Klein–Gordon levels of a spinless particle in the Pöschl–Teller well, from both sides

In the continuum in two dimensions (ħ = c = 1, unit mass), (E − V)²ψ = (1 − ∇²)ψ with V = −0.4 sech²(0.25r). Bound the lowest positive E for m = 0 and |m| = 1. Errors are relative to the binding energy 1 − E.

Bounds are rounded outwards (lower ones down, upper ones up). Errors come from the printed numbers.

In each sector, and for any φ(r), completing a square gives 1 − ∇² ≥ M = 1 + φ′ + (2|m| + 1)φ/r − φ². A solution needs (E − V)² ≥ M somewhere, and V ≤ 0, so E ≥ inf L with L = V + √M. From above, a trial energy E < 1 is at or above the level once ⟨(E − V)²⟩ ≥ 1 + ⟨p²⟩ in some state, so any reduced radial function u gives E ≤ ⟨V⟩ + √(1 + ⟨p²⟩ − ⟨V²⟩ + ⟨V⟩²). From a simple start, and with coefficients from convex optimization, each step adds the term that does best and can be rounded and proved in interval arithmetic, with near ties going to the shorter formula. A few of the others, picked by rank, are compared with it, using unrounded and uncertified optima. The tables give L at a few radii, the lower bound's error, and the time to round and prove it. Errors are measured from the middle of a validated node count's interval.

Take m = 0.
1. With φ = 0.3, M = 0.3/r + 0.91 and L ≥ 0.704, tightest at r ≈ 1.5.
2. Adding r/(25 + r²) removes 88% of the error. That gain would be 88% as large with r e^(−0.1r) and 24% with r/(10 + r). The constant drops out. With φ = 5r/(25 + r²), M = 1 + 10/(25 + r²) − 35r²/(25 + r²)² and L ≥ 0.7698, tightest at r ≈ 2.4.
3. Adding r/(100 + r²) removes 98% of the error. That gain would be 96% as large with r/√(25 + r²) and 1.9% with r/(0.1 + r). With φ = 2.9r/(25 + r²) + 7.868r/(100 + r²), M = 1 + 5.8/(25 + r²) + 15.736/(100 + r²) − 14.21r²/(25 + r²)² − 45.6344r²/((100 + r²)(25 + r²)) − 77.641424r²/(100 + r²)² and L ≥ 0.77833, tightest at r ≈ 1.8 and 5.2.
4. Adding r/√(4 + r²) removes 61% of the error. That gain would be 95% as large with r/(4 + r²) and under 1% with e^(−2r). With φ = 2.98r/(25 + r²) + 7.762r/(100 + r²) − 0.00494r/√(4 + r²), φ′ + φ/r = 149/(25 + r²)² + 1552.4/(100 + r²)² − 0.00494(8 + r²)/(4 + r²)^(3/2) and L ≥ 0.77843, tightest at r ≈ 0, 2.0 and 4.6.
A node count gives 0.7784949 < E < 0.7784950.
step | L(0.2) | L(0.94) | L(2) | L(3.4) | L(6) | error | time
1 | 1.153 | 0.730 | 0.715 | 0.790 | 0.908 | 34% | 20 ms
2 | 0.7830 | 0.7790 | 0.7709 | 0.7763 | 0.8362 | 3.9% | 50 ms
3 | 0.77870 | 0.77851 | 0.77835 | 0.77863 | 0.77869 | 0.074% | 90 ms
4 | 0.778435 | 0.778464 | 0.778431 | 0.778506 | 0.779257 | 0.029% | 0.2 s
u = √r e^(−0.38r) has ⟨p²⟩ = 0.1444, ⟨V⟩ ≈ −0.2719 and ⟨V²⟩ ≈ 0.0850, so the root is about 1.0646 and E ≤ 0.793 (6.5%). u = √r e^(−0.911√(r² + 25)) has ⟨p²⟩ ≈ 0.150369, ⟨V⟩ ≈ −0.290817 and ⟨V²⟩ ≈ 0.091261, so the root is about 1.069431 and E ≤ 0.77862 (0.056%). The Schrödinger level, near 0.78431 with its rest mass, is too high by about 2.6%.

Take |m| = 1.
1. With φ = 0.47, M = 1.41/r + 0.7791 and L ≥ 0.8785, tightest at r ≈ 2.9.
2. Adding r/(25 + r²) removes 74% of the error. That gain would be 91% as large with r e^(−0.2r). The constant drops out. With φ = 5r/(25 + r²), M = 1 + 20/(25 + r²) − 35r²/(25 + r²)² and L ≥ 0.9061, tightest at r ≈ 3.7.
3. Adding r/(100 + r²) removes 96% of the error. That gain would be 91% as large with r/√(25 + r²). With φ = 3.3r/(25 + r²) + 5.287r/(100 + r²), M = 1 + 13.2/(25 + r²) + 21.148/(100 + r²) − 17.49r²/(25 + r²)² − 34.8942r²/((100 + r²)(25 + r²)) − 38.526369r²/(100 + r²)² and L ≥ 0.91555, tightest at r ≈ 3.0 and 7.1.
A node count gives 0.915950 < E < 0.915951.
step | L(1) | L(2.2) | L(3.6) | L(5.6) | L(9) | error | time
1 | 1.1036 | 0.8918 | 0.8873 | 0.9289 | 0.9500 | 45% | 30 ms
2 | 0.9345 | 0.9168 | 0.9062 | 0.9182 | 0.9503 | 12% | 40 ms
3 | 0.91788 | 0.91596 | 0.91566 | 0.91589 | 0.91680 | 0.48% | 0.1 s
u = r^(3/2) e^(−0.46r) has ⟨p²⟩ = 0.2116, ⟨V⟩ ≈ −0.17529 and ⟨V²⟩ ≈ 0.04126, so the root is about 1.09593 and E ≤ 0.9207 (5.7%). u = r^(3/2) e^(−0.583√(r² + 6.25)) has ⟨p²⟩ ≈ 0.223229, ⟨V⟩ ≈ −0.185795 and ⟨V²⟩ ≈ 0.043458, so the root is about 1.101949 and E ≤ 0.91616 (0.25%).

Without the node counts, the best bounds above put the step from one of these levels to the next between 0.13693 and 0.13773.